Limits on short-range order in an alloy on the pyrochlore lattice

The infinite pyrochlore lattice has sites (0,0,0), (1,1,0), (1,0,1), (0,1,1), repeated with periods (2,2,0), (2,0,2) and (0,2,2), with metric R² = x² + y² + z². A fraction θ of the sites hold solute atoms (n = 1), and the rest host atoms (n = 0). Each symmetry class of pairs has a mean P = ⟨nᵢnⱼ⟩ and a Warren–Cowley parameter α = (P − θ²)/(θ − θ²).

class | R² | example | pairs per site
1 | 2 | (0,0,0) to (1,1,0) | 3
2 | 6 | (0,0,0) to (2,−1,1) | 6
3 | 8 | (0,0,0) to (−2,2,0), no site at its midpoint | 3
4 | 10 | (0,0,0) to (−3,1,0) | 6

Bound α₄ from both sides, over all arrangements with (θ, α₁, α₂, α₃) = (1/4, 0.15, −0.05, 0), (1/6, −0.2, 0.4, −0.2) or (2/5, 0.35, −0.05, −0.35).

An inequality that holds in every state of a small cluster can be averaged over all the cluster's symmetry images. That makes it a linear constraint on the moments (θ, P₁, P₂, P₃, P₄) in any configuration, periodic or not. Below, a, b, c, … are the values on a cluster's sites, in order, and brackets give the classes of their pairs. Coexisting domains of periodic structures attain any weighted mean of their moments.

For (1/4, 0.15, −0.05, 0), P = (1 + 3α)/16.
Trivially P₁ ≥ 0, so α₁ ≥ −1/3. Let I be solute atoms only where x − y − z ≡ 2 mod 4 (4-site cell, space group R-3m), with moments (1/4, 0, 0, 1/4, 0). Pure I attains it.
On the pair a (0,0,0), b (1,1,0) [in class 1], L₁ = ⟨b(1−a)⟩ = θ − P₁ ≥ 0.
P₁ = θ − L₁ ≤ 1/4, so α₁ ≤ 1. Let II be the pure host, with moments (0, 0, 0, 0, 0). Let III be the pure solute, with moments (1, 1, 1, 1, 1). The mixture (3/4) II + (1/4) III attains it.

Now fix α₁ = 0.15, so that P₁ = 29/320.
Trivially P₂ ≥ 0, so α₂ ≥ −1/3. Let IV be solute atoms only at (1,3,−2), (0,0,0), (1,1,0), (1,0,1), (0,1,1), (1,−2,3), (0,3,3), (0,4,4), with periods (4,0,0), (2,6,0), (2,0,6) (36-site cell, space group I4₁/amd), with moments (2/9, 1/9, 0, 0, 1/27). Let V be solute atoms only where z ≡ 0 mod 3 (12-site cell, space group I4₁/amd), with moments (1/3, 1/9, 0, 1/9, 2/9). The mixture (783/1280) IV + (59/320) I + (261/1280) V attains it.
On the triangle a (0,0,0), b (1,1,0), c (2,−1,1) [ab in class 1; ac, bc in 2], the integer N = a+b−c has ⟨N⟩ = θ and ⟨N²⟩ = 3θ + 2P₁ − 4P₂, so N(N−1) ≥ 0 gives L₂ = θ + P₁ − 2P₂ ≥ 0.
P₂ = (θ + P₁ − L₂)/2 ≤ 109/640, so α₂ ≤ 23/40. Let VI be solute atoms only at (0,0,0), (3,2,1), (1,3,2), (2,1,3), with periods (4,0,0), (0,4,0), (0,0,4) (16-site cell, space group P4₃32), with moments (1/4, 0, 1/8, 0, 0). The mixture (87/320) II + (51/80) VI + (29/320) III attains it.

Now fix α₂ = −0.05, so that P₁ = 29/320 and P₂ = 17/320.
Trivially P₃ ≥ 0, so α₃ ≥ −1/3. Let VII be solute atoms only where 3y + 4z ≡ 0, 9 mod 12 (24-site cell, space group C222), with moments (1/6, 1/36, 0, 0, 5/72). Let VIII be solute atoms only at (0,0,0), (1,5,0), (5,0,1), (3,2,1), (1,3,2), (2,1,3), (0,1,5), with periods (4,−2,2), (2,4,−2), (−2,2,4) (28-site cell, space group R3), with moments (1/4, 0, 5/56, 0, 5/56). Let IX be solute atoms only at (0,−1,−1), (−1,0,−1), (−1,−1,0), (−4,0,0), (0,0,0), (1,1,0), (1,0,1), (0,1,1), (0,0,4), (1,1,4), (3,3,4), (1,0,5), (0,1,5), (0,3,7), with periods (2,4,−2), (−2,4,2), (6,0,6) (48-site cell, space group Cmce), with moments (7/24, 1/6, 1/24, 0, 1/18). The mixture (197/2640) II + (39/880) VII + (91/264) VIII + (59/110) IX attains it.
On a (1,1,0), b (2,2,0), c (1,0,1), d (3,2,1), e (2,0,2) [ab, ac, bd, ce in 1; ad, ae, bc, de in 2; be, cd in 3], N = a−b−c+d+e has ⟨N⟩ = θ and ⟨N²⟩ = 5θ − 8P₁ + 8P₂ − 4P₃, so N(N−1) ≥ 0 gives L₃ = θ − 2P₁ + 2P₂ − P₃ ≥ 0.
P₃ = θ − 2P₁ + 2P₂ − L₃ ≤ 7/40, so α₃ ≤ 3/5. Let X be solute atoms only where 3x − z ≡ 0, 1, 9, 10 mod 12 (24-site cell, space group P2/c), with moments (1/3, 1/6, 1/36, 1/18, 1/6). Let XI be solute atoms only where y ≡ 1 mod 2 (4-site cell, space group Imma), with moments (1/2, 1/6, 1/6, 1/2, 1/6). The mixture (291/800) II + (37/400) I + (27/100) X + (219/800) XI attains it.

Now fix α₃ = 0, so that P₁ = 29/320, P₂ = 17/320 and P₃ = 1/16.
Trivially P₄ ≥ 0, so α₄ ≥ −1/3. Let XII be solute atoms only at (0,0,0), (1,1,0), (5,1,0), (1,0,1), (0,1,1), (0,5,1), (1,0,5), with periods (4,−2,2), (2,4,−2), (−2,2,4) (28-site cell, space group R-3), with moments (1/4, 1/7, 1/28, 0, 0). Let XIII be solute atoms only where x + y − z ≡ 0 mod 8 (8-site cell, space group R-3m), with moments (3/8, 1/4, 1/8, 1/8, 0). The mixture (41/800) II + (159/800) I + (77/400) VI + (91/200) XII + (41/400) XIII attains it.
On a (4,0,0), b (1,1,0), c (2,2,0), d (1,0,1), e (4,1,1) [ae, bc, bd in 1; cd, ce in 2; ac in 3; ab, ad, be, de in 4], N = a−b+c−d+e has ⟨N⟩ = θ and ⟨N²⟩ = 5θ + 2P₁ + 2P₃ − 8P₄, so N(N−1) ≥ 0 gives L₄ = 2θ + P₁ + P₃ − 4P₄ ≥ 0.
P₄ = (2θ + P₁ + P₃ − L₄)/4 ≤ 209/1280, so α₄ ≤ 43/80. Let XIV be solute atoms only at (1,2,−1), (0,0,0), (1,0,1), (0,2,2), (1,3,2), (0,−1,3), (1,1,4), (0,1,5), with periods (4,4,0), (4,0,4), (0,4,4) (32-site cell, space group I-4c2), with moments (1/4, 1/24, 1/24, 0, 1/8). Let XV be solute atoms only at (1,−1,−2), (3,1,−2), (0,2,−2), (0,0,0), (2,2,0), (−1,3,0), (1,5,0), (2,−1,1), (0,1,1), (3,2,1), (1,4,1), (1,−2,3), (−1,0,3), (2,1,3), (0,3,3), (0,0,4), with periods (4,4,0), (4,−4,0), (2,0,6) (48-site cell, space group C2/c), with moments (1/3, 1/18, 1/12, 1/18, 7/36). Let XVI be solute atoms only at (1,0,−3), (0,1,−3), (0,5,−3), (0,0,0), (1,1,0), (0,4,0), (1,5,0), (0,1,1), (1,4,1), (−1,0,3), (0,3,3), (0,0,4), (1,1,4), (0,4,4), (1,5,4), (−1,0,7), with periods (2,−2,0), (4,4,0), (2,0,10) (40-site cell, space group C2/c), with moments (2/5, 1/6, 3/40, 7/60, 4/15). Let XVII be solute atoms only at (0,0,0), (1,5,0), (1,0,1), (3,2,1), (2,3,1), (0,5,1), (0,2,2), (1,3,2), with periods (2,0,2), (2,4,−2), (−2,4,2) (16-site cell, space group C2/c), with moments (1/2, 1/6, 1/4, 1/6, 1/3). The mixture (79/240) II + (1/8) XIV + (1/20) XV + (11/24) XVI + (3/80) XVII only reaches 281/540. These bounds on α₄ span 65% of a lone pair's range, −1/3 to 1.

For (1/6, −0.2, 0.4, −0.2), P = (1 + 5α)/36, so P₁ = 0, P₂ = 1/12 and P₃ = 0.
Trivially P₄ ≥ 0, so α₄ ≥ −1/5. The mixture (1/3) II + (2/3) VI attains it.
On the tetrahedron a (0,0,0), b (2,2,0), c (1,0,1), d (0,1,1) [ac, ad, cd in 1; bc, bd in 2; ab in a further class 3′, with R² = 8], N = a−b+c+d has ⟨N⟩ = 2θ and ⟨N²⟩ = 4θ + 6P₁ − 4P₂ − 2P₃′, so N(N−1) ≥ 0 gives θ + 3P₁ − 2P₂ − P₃′ ≥ 0. On a (3,0,−1), b (0,0,0), c (1,1,0), d (2,2,0) [bc, cd in 1; ac, ad in 2; bd in 3′; ab in 4], N = b+c+d−a has ⟨N⟩ = 2θ and ⟨N²⟩ = 4θ + 4P₁ − 4P₂ − 2P₄ + 2P₃′, so N(N−1) ≥ 0 gives θ + 2P₁ − 2P₂ − P₄ + P₃′ ≥ 0. Adding these two cancels P₃′ and leaves L₅ = 2θ + 5P₁ − 4P₂ − P₄ ≥ 0.
P₄ = 2θ + 5P₁ − 4P₂ − L₅ ≤ 0, so α₄ ≤ −1/5. The mixture (1/3) II + (2/3) VI attains it. That forces α₄ = −1/5.

For (2/5, 0.35, −0.05, −0.35), P = (4 + 6α)/25, so P₁ = 61/250, P₂ = 37/250 and P₃ = 19/250.
On a (3,0,−1), b (2,1,−1), c (1,2,−1), d (3,−1,0), e (0,0,0), f (4,0,0), g (1,1,0), k (2,2,0), l (2,−1,1), m (1,0,1), o (0,1,1), p (4,1,1), r (3,2,1), s (1,−1,2), t (2,0,2), u (3,1,2), add these lines, whose means follow the arrows:
  6(c + s) − 4(f + g + m + p) − 6(b + k + l + t) − 8(e + o) − 12(a + d + r + u) → −92θ
  4(ad + eo + ru) + 2(bg + bk + gk + lm + lt + mt) + ab + af + df + dl + kr + pr + pu + tu − 2(bc + cg + ck + ls + ms + st) → 20P₁
  2(al + bd + ku + rt) + ak + ap + bf + bm + br + dp + dt + fl + fr + fu + gl + gt + km + kp + lu + pt → 24P₂
  6(ar + du) + 2(am + bl + bp + dg + fk + ft + gu + kt + lp + mr) → 32P₃
  4(ae + au + de + dr + or + ou) + 2(at + bt + bu + dk + kl + lr) + fg + fm + gp + mp → 40P₄
  4(ao + do + er + eu) − (bs + cf + cl + cp + ct + fs + ks + ps) − 2(as + cd + cu + rs) → 0, in a further class 5, with R² = 14
Over 2¹⁶ states the least sum is −24, so L₆ = 6 − 23θ + 5P₁ + 6P₂ + 8P₃ + 10P₄ ≥ 0.
P₄ = (23θ + L₆ − 6 − 5P₁ − 6P₂ − 8P₃)/10 ≥ 121/2500, so α₄ ≥ −93/200. Let XVIII be solute atoms only at (1,3,−2), (0,−1,−1), (1,2,−1), (0,0,0), (1,1,0), (1,0,1), (0,1,1), (1,−1,2), (0,2,2), (1,−2,3), (0,3,3), (0,4,4), with periods (4,0,0), (2,6,0), (2,0,6) (36-site cell, space group I4₁/amd), with moments (1/3, 5/27, 2/27, 0, 2/27). Let XIX be solute atoms only at (0,0,−4), (1,3,−2), (0,−1,−1), (−1,0,−1), (3,4,−1), (0,−4,0), (−1,−1,0), (0,0,0), (4,0,0), (1,1,0), (5,1,0), (1,0,1), (5,0,1), (0,1,1), (4,1,1), (−1,2,1), (0,5,1), (−1,1,2), (−4,2,2), (0,2,2), (−3,3,2), (2,4,2), (−1,5,2), (3,5,2), (2,−3,3), (1,−2,3), (−3,2,3), (4,3,3), (3,4,3), (2,5,3), (2,−2,4), (3,−1,4), (2,2,4), (3,3,4), (4,4,4), (2,−1,5), (0,1,5), (−1,2,5), (3,2,5), (2,3,5), with periods (6,6,0), (6,0,6), (0,6,6) (108-site cell, space group I4₁/amd), with moments (10/27, 2/9, 7/81, 4/81, 8/81). Let XX be solute atoms only at (0,2,−2), (1,2,−1), (−1,−1,0), (0,0,0), (1,1,0), (3,3,0), (1,0,1), (0,1,1), (2,0,2), (2,1,3), (1,2,3), (0,3,3), with periods (2,4,−2), (−2,4,2), (2,0,6) (32-site cell, space group C2), with moments (3/8, 11/48, 23/192, 1/16, 1/16). Let XXI be solute atoms only where x − z ≡ 0, 1, 5, 6, 9 mod 12 (24-site cell, space group Pmna), with moments (5/12, 1/6, 7/36, 1/12, 1/9). Let XXII be solute atoms only where 9x + 7y + z ≡ 0, 2, 8, 14, 16 mod 24 (24-site cell, space group C2/m), with moments (11/24, 1/3, 5/24, 1/8, 1/12). The mixture (11871/133750) XVIII + (12879/133750) XIX + (26144/66875) XX + (9936/66875) XXI + (3684/13375) XXII only reaches −8027/24075.
On a (2,0,−2), b (2,−2,0), c (3,−1,0), d (0,0,0), e (1,1,0) [bc, de in 1; ac, ae in 2; ab, ad, bd, ce in 3; be, cd in 4], N = a+b−c+d−e has ⟨N⟩ = θ and ⟨N²⟩ = 5θ − 4P₁ − 4P₂ + 8P₃ − 4P₄, so N(N−1) ≥ 0 gives L₇ = θ − P₁ − P₂ + 2P₃ − P₄ ≥ 0.
P₄ = θ − P₁ − P₂ + 2P₃ − L₇ ≤ 4/25, so α₄ ≤ 0. Let XXIII be solute atoms only where y ≡ 0, 1 mod 4 (8-site cell, space group P-4m2), with moments (1/2, 1/3, 1/6, 1/6, 1/3). Let XXIV be host atoms only at (1,3,−2), (1,2,−1), (0,3,−1), (0,0,0), (1,1,0), (1,0,1), (0,5,1), (1,−1,2), (0,2,2), (1,−2,3), (2,1,3), (0,4,4), with periods (4,0,0), (2,6,0), (2,0,6) (36-site cell, space group I2₁2₁2₁), with moments (2/3, 25/54, 47/108, 1/3, 47/108). The mixture (7/250) II + (177/250) XVIII + (9/125) XXIII + (24/125) XXIV attains it. These bounds on α₄ span 28% of a lone pair's range, −2/3 to 1.

The searches whose results were kept took 3 s.